Bosons at fillings 1, 3 and 6 of the n = 1 Landau level, with Yukawa repulsion

Spinless bosons on the infinite plane are confined to the n = 1 Landau level, with ν particles per flux quantum. Lengths are in magnetic lengths. The pair potential is v(r) = exp(−0.8r)/r, with transform v̂(k) = 2π/√(k² + 0.64). The level's form factor is F = 1 − (1/2)x, with x = k². We bound ε, the least interaction energy per particle less the uniform mean field, in this projected model.

Bounds are rounded outwards: lower ones and their terms down, and upper ones (the trial states' energies) up. Gaps and percentages come from the printed numbers.

The guiding centres Rⱼ have a structure factor s = ⟨|Σⱼ exp(ik·Rⱼ)|²⟩/N ≥ 0, averaged over angles and without the mean density's peak. Write x = k² and [f] = ∫s f exp(−x/2) dx. A particle has on average aₘ = 2ν − 2(−1)ᵐ + [Lₘ] ≥ 0 partners of relative angular momentum m, with Laguerre's Lₘ(x). The statistics make aₘ = 0 for odd m. With U = (1 − (1/2)x)² v̂/(4π), ε = ε₀ + [U]/2, where ε₀ = −½∫U exp(−x/2) dx = −0.2647, rounded down. Since s ≥ 0, any W ≤ U has [W] ≤ [U]. A certificate is a W whose moment the constraints bound from below. Interval arithmetic proves each inequality for all x > 0.

ν = 1.
W = −0.047L₁ + 0.066L₂ + 0.004L₃ = 0.023 − 0.097x + 0.078x²/2 − 0.004x³/6 ≤ U

x | 0.5 | 1 | 2 | 2.9 | 4 | 7 | 10 | 19.3
U | 0.2634 | 0.0976 | 0 | 0.0538 | 0.2321 | 1.131 | 2.453 | 8.378
W | −0.0158 | −0.0357 | −0.0203 | 0.0534 | 0.2163 | 1.026 | 2.286 | 7.885

So [W] = 0.218 − 0.046ν + 0.066a₂, and ε ≥ −0.2647 + 0.0860 = −0.1787.

ν = 3.
W = −0.0319L₁ + 0.0383L₂ − 0.0079L₃ + 0.0014L₅ = −0.0001 − 0.028x + 0.0286x²/2 − 0.0061x³/6 + 0.007x⁴/24 − 0.0014x⁵/120 ≤ U

x | 0.5 | 1 | 2.2 | 4 | 7 | 10 | 15.7
U | 0.2634 | 0.0976 | 0.0030 | 0.2321 | 1.131 | 2.453 | 5.804
W | −0.0106 | −0.0145 | 0.0029 | 0.1144 | 0.6601 | 1.883 | 5.743

So [W] = 0.1534 + 0.0002ν + 0.0383a₂, and ε ≥ −0.2647 + 0.0770 = −0.1877.

ν = 6.
W = −0.0192L₁ + 0.0249L₂ − 0.0128L₃ + 0.0016L₅ = −0.0055 − 0.0002x + 0.0025x²/2 − 0.0032x³/6 + 0.008x⁴/24 − 0.0016x⁵/120 ≤ U

x | 0.5 | 1 | 2.1 | 4 | 7 | 10 | 16.3
U | 0.2634 | 0.0976 | 0.0008 | 0.2321 | 1.131 | 2.453 | 6.210
W | −0.0053 | −0.0047 | 0.0006 | 0.0512 | 0.4477 | 1.584 | 6.202

So [W] = 0.1106 + 0.011ν + 0.0249a₂, and ε ≥ −0.2647 + 0.0883 = −0.1764.

From above, a condensate with one vortex in each cell of area 2π has ε = νΣU(G²) exp(−G²/2), over nonzero reciprocal vectors. The triangular lattice's first shells, of six each, have G² = 4π/√3 times 1, 3 and 4, where U = 1.229, 10.32 and 16.76. The table sums all shells, unrounded, and its rhombic lattice is the best of 93 shapes tried. Laughlin's 1/p state has aₘ = 0 for m < p, so its energy is at most the largest that the constraints then allow.

State | ν = 1 | ν = 3 | ν = 6
triangular vortex lattice | 0.198 | 0.592 | 1.183
square vortex lattice | 0.180 | 0.539 | 1.078
rhombic vortex lattice, diagonals 1 : √27.5 | 0.051 | 0.152 | 0.304
domains of Laughlin's 1/2 and a vortex lattice | 0.157 (lattice at ν = 5/4) | 0.295 (lattice at ν = 13/4) | –

Optimized lower bounds follow, first from the pair constraints up to a given m, and last with one group of them left out.

Constraints | ν = 1 | ν = 3 | ν = 6 | Time
s ≥ 0 alone | −0.265 | −0.265 | −0.265 | –
m ≤ 1 | −0.265 | −0.265 | −0.265 | 0.02 s
m ≤ 3 | −0.177 | −0.207 | −0.227 | 0.06 s
m ≤ 5 | −0.175 | −0.187 | −0.177 | 0.04 s
m ≤ 7 | −0.175 | −0.187 | −0.177 | 0.05 s
m ≤ 11 | −0.174 | −0.182 | −0.168 | 0.07 s
m ≤ 15 | −0.174 | −0.182 | −0.168 | 0.1 s
m ≤ 19 | −0.173 | −0.182 | −0.167 | 0.2 s
m ≤ 19 without the statistics' zeros | −0.265 | −0.265 | −0.265 | –
m ≤ 19 without aₘ ≥ 0 | −0.247 | −0.229 | −0.201 | –

With gaps relative to |ε₀|:
At ν = 1, −0.173 ≤ ε ≤ 0.051 (85%).
At ν = 3, −0.182 ≤ ε ≤ 0.152 (126%).
At ν = 6, −0.167 ≤ ε ≤ 0.304 (178%).

The first amplitudes at the relaxations' optima are uncertified, and 0 means under 0.0005.

m | 0 | 2 | 4 | 6
pseudopotential Vₘ | 0.236 | 0.158 | 0.0284 | 0.0106
ν = 1: aₘ with pair constraints | 2.29 | 0 | 9.99 | 4.76
in the best trial state | 3.24 | 2.03 | 5.62 | 7.06
ν = 3: aₘ with pair constraints | 10.45 | 0 | 20.56 | 19.57
in the best trial state | 9.73 | 6.09 | 16.85 | 21.18
ν = 6: aₘ with pair constraints | 23.09 | 0 | 34.87 | 41.23
in the best trial state | 19.45 | 12.18 | 33.70 | 42.35